Barta bounds for the even (0,1) level of charges 1 and 1 in a plane at R = 2.5

An electron in ℝ² has H = −½Δ − 1/r_A − 1/r_B in atomic units, with A and B fixed 2.5 apart. With ξ = (r_A+r_B)/2.5 and η = (r_B−r_A)/2.5, the even (0,1) state is f(ξ)g(η), where f has no node and g has one node. We enclose its energy E without any integral.

Bounds are rounded outwards (lower ones down, upper ones up). Gaps come from the printed bounds.

For E = −(8/25)p², 2r_Ar_B(H−E) acts on fg as the sum of
X = −(ξ²−1)∂² − ξ∂ + p²(ξ²−1) − 5ξ and Y = −(1−η²)∂² + η∂ + p²(1−η²).
X's lowest eigenvalue α and Y's second β grow with p and cancel at this level, so α + β ≥ 0 at some p proves E ≥ −(8/25)p². Barta's inequality, applied between the nodes, keeps them within the ranges of Xf/f and Yg/g for trial functions with the right numbers of nodes. These ratios have poles unless Xf and Yg vanish at the nodes.

From below, take p = 2.72, t = (ξ−1)/(ξ+1) in [0,1), and f = (ξ+1)^(0.42) e^(−2.72ξ). Then Xf/f has the term (5.44×0.92 − 5)ξ ≥ 0.0048, and the rest is −2.4948 + 0.0336t, which runs from −2.4948 at t = 0 to −2.4612 at 1. Adding the ξ term's 0.0048, α ≥ −2.490.
Put g = ηexp(∫v dη) with v = 1.8η − 0.3η³. Then Yg/g = 7.3984 − 7.3984η² − (1−η²)(1.8 + 2.34η² − 1.08η⁴ + 0.09η⁶) + η(1.8η − 0.3η³) − (2.6 − 4.2η² + 0.6η⁴), the last bracket coming from differentiating the factor η. That is
2.9984 − 1.9384η² + 2.52η⁴ − 1.17η⁶ + 0.09η⁸,
whose turning and end values are 2.9984 at η = 0, 2.4966 at ±0.84, 2.5015 at ±0.97 and 2.5000 at ±1. So β ≥ 2.496, α + β ≥ 0.006, and E ≥ −(8/25)(2.72)² ≥ −2.368. Here and below, coefficients are shown rounded, but each step and value uses the exact ones.

From above, take p = 2.695, and f = (ξ+1)^(0.427) e^(−2.695ξ)h(t). Then Xf/f has the term (5.39×0.927 − 5)ξ ≤ −0.00347, and the rest is −2.5150 + 0.0312t − [t(1−t)²h″ + (0.5 − 11.926t + 0.646t²)h′]/h. Put h = exp(∫v dt) with v = −0.003. That makes the rest
−2.5135 − 0.0046t + 0.0020t² − (9×10⁻⁶)t³,
which runs from −2.5135 at t = 0 to −2.5162 at 1. Adding the ξ term's −0.00347, α ≤ −2.517.
Put g = ηexp(∫v dη) with v = 1.917η − 0.422η³. Then Yg/g = 7.2630 − 7.2630η² − (1−η²)(1.917 + 2.4089η² − 1.6179η⁴ + 0.1781η⁶) + η(1.917η − 0.422η³) − (2.834 − 4.678η² + 0.844η⁴)
= 2.5120 − 1.1599η² + 2.7608η⁴ − 1.7960η⁶ + 0.1781η⁸,
whose turning and end values are 2.5120 at η = 0, 2.3653 at ±0.54, 2.5122 at ±0.94 and 2.4950 at ±1. So β ≤ 2.513, α + β ≤ −0.004, and E ≤ −(8/25)(2.695)² ≤ −2.324.

At p = 2.72, β's floor 2.496 becomes 0.70 without the coefficient 1.8 and 2.08 without the coefficient −0.3. Without (ξ+1)^(0.42), Xf/f would fall like −2.28ξ and give no bound.

Tuning p and the polynomials in the two exponents, of the listed degrees in t and η, gives these bounds on E. It starts from a fit to the finite-difference results below. The slack is how far the floors lie under α and β at the true p.
degrees | lower | upper | gap/(−E) | slack under α, β | time
0, 0 | −5.28 | −0.89 | 187% | 0.001, 2 | 4 ms
0, 2 | −2.43 | −2.11 | 14% | 0.001, 0.09 | 30 ms
1, 4 | −2.358 | −2.328 | 1.3% | 5×10⁻⁶, 0.01 | 70 ms
1, 6 | −2.3508 | −2.3475 | 0.14% | 5×10⁻⁶, 0.001 | 50 ms
2, 8 | −2.34986 | −2.34948 | 0.016% | <10⁻⁶, 0.0002 | 70 ms
3, 12 | −2.3497215 | −2.3497159 | 0.00024% | <10⁻⁶, 3×10⁻⁶ | 0.1 s

Finite differences, uncertified, give E ≈ −2.34972 and α = −β ≈ −2.500.